Bose–Hubbard model on the honeycomb lattice with second neighbours at filling 2/3

Each site of the infinite honeycomb lattice with second neighbours (short bonds to first and long bonds to second neighbours) holds any number of bosons, n = b†b. A site has 3 short bonds and 6 long bonds.
H = −Σ_short K_ij − 0.1 Σ_long K_ij + Σ u_i, with K_ij = b_i†b_j + h.c. and u = 6n(n − 1).
Bound e, the lowest energy per site at mean density ⟨n⟩ = 2/3.

Bounds and percentage ranges are rounded outwards (lower ends down, upper ends up), and the tail's coefficients down. Gaps and other percentages come from the printed numbers.

Anderson's bound writes H as a sum of overlapping cluster Hamiltonians h, each at least its lowest level. A chemical potential handles the density: replacing u by v = u − 0.23n shifts e by −23/150. Each h conserves N = Σ n, so small N can be diagonalized (levels at or near the minimum are rounded down, to certified floors). For the tail of large N, h is bounded by a sum of one-site floors, since ±K_ij ≤ n_i + n_j.
A short bond has h = −K₁₂ + (5/18)(v₁ + v₂). On |1, 1⟩, |2, 0⟩ (symmetrized) it is [−23/180, −2; −2, 577/180]. For N = 0…2 the lowest levels are 0, −1.0639, −1.0646. For whole n the floor is (5/3)n² − (983/360)n ≥ 2n − 3.0639 on each end, so h ≥ 2N − 6.1278, which is at least −0.1278 from N = 3 on.
A long bond has 0.1 times the h of a short bond.
So e ≥ 23/150 + 3/2 × (−1.0646) + 3 × (−0.1065) ≥ −1.764.

For the star of bonds around a site, let h be 0.54u − 0.04n at the centre, plus the mean of 0.39u + 0.1n − 1.5K over its 3 short neighbours, plus the mean of 0.07u + 0.01n − 0.3K over its 6 long neighbours. For N = 0…9 the lowest levels are 0, −0.879, −1.204, −1.305, −1.35, −1.376, −1.3893, −1.3892, −1.375, −1.339, and none is below −1.263 from there to N = 22. For whole n the floor is 3.24n² − 5.08n ≥ 0.3n − 2.14 on the centre, 0.78n² − (187/150)n ≥ 0.3n − 23/30 on each of 3 tips and 0.07n² − (71/600)n ≥ 0.3n − 0.625 on each of 6 tips, so h ≥ 0.3N − 8.19, which is at least −1.29 from N = 23 on. The stars add up to H with u replaced by u + 0.07n, so e ≥ −7/150 − 1.3893 ≥ −1.436.

Trial states bound e from above. The best Gutzwiller product of one-site states that was found has probabilities P(0), P(1), … ≈ 0.371, 0.592, 0.036, 0.001, <0.001, … with |⟨b⟩| = 0.68. From its unrounded amplitudes, on-site energy 0.454 and hopping −1.682 give e ≤ −1.228. Products of clusters of 2 sites, holding 1/3 of the short bonds, give −1.252. Those of 3 sites, holding 4/9 of the short bonds and 1/9 of the long bonds, give −1.263. Those of 4 sites, holding 1/2 of the short bonds and 1/4 of the long bonds, give −1.269.

In the table, a cluster's bonds first have equal weights within a class, each with its share of its ends. Then each u, n and bond gets its own weight. The chemical potential is optimized for every entry. Sectors up to the listed N are certified one by one, on symmetric states, which hold the lowest level by Perron–Frobenius. A 4-clique is four mutually bonded sites. Gaps from the reweighted bounds to −1.269 are relative to T = 1.70, the size of the hopping energy in the cluster product.
clusters | sites | N ≤ | states in the largest sector | e ≥ (equal) | e ≥ (reweighted) | gap | seconds
bonds | 2, 2 | 24 | 13 | −1.763 | −1.763 | 29% | 0.2
triangles | 3, 3, 3 | 5 | 12 | −1.710 | −1.705 | 26% | 0.1
4-cliques | 4 | 7 | 31 | −1.533 | −1.531 | 15% | 0.08
stars | 10 | 22 | 50091 | −1.439 | −1.436 | 9.8% | 30

Once averaged over the lattice's symmetries, a state has the same ⟨n⟩, ⟨u⟩ and ⟨K⟩ throughout each class, and reweighting exploits that. The optimum of the equally weighted stars has these uncertified averages:
part | averages | its best share of the class's u or K
α: 1 site of degree 9 | ⟨n⟩ = 0.66, ⟨u⟩ = 0.41 | 0.54
β: 3 sites of degree 1 | ⟨n⟩ = 0.68, ⟨u⟩ = 0.37 | 0.39
γ: 6 sites of degree 1 | ⟨n⟩ = 0.62, ⟨u⟩ = 0.25 | 0.07
3 short bonds α–β | ⟨K⟩ = 1.05 | 1.00
6 long bonds α–γ | ⟨K⟩ = 0.79 | 1.00
After reweighting, ⟨u⟩ = 0.38 on sites, ⟨K⟩ = 1.04 on short bonds and ⟨K⟩ = 0.82 on long bonds. Leaving the weights of n or of u unoptimized gives −1.437 or −1.438. With all weights free, also making equivalent sites agree on every P(n) up to n = 4 adds nothing visible. At the reweighted optimum (−1.436) the 10-site cluster has N = 6 and 7 with weights 0.33 and 0.67, and P(n) ≈ 0.364, 0.605, 0.031, <0.001, … on a site of degree 9, against 0.369, 0.596, 0.035, <0.001, … in the cluster product. Thus −1.436 ≤ e ≤ −1.269, and the Gutzwiller bound is too high by 2.4% to 13% of T.

With the hopping scaled by s, using reweighted 4-cliques:
s | e ≥ | Gutzwiller e ≤ | its largest |⟨b⟩|
1/4 | −0.293 | −0.222 | 0.52
1/2 | −0.654 | −0.496 | 0.58
3/4 | −1.071 | −0.833 | 0.64
5/4 | −2.023 | −1.669 | 0.72
3/2 | −2.539 | −2.144 | 0.74
2 | −3.615 | −3.161 | 0.76
As e is concave in s, the true hopping energy at s = 1 is at least (−3.615 + 1.269)/1 = −2.346 and at most (−1.269 + 0.293)/0.75 < −1.301.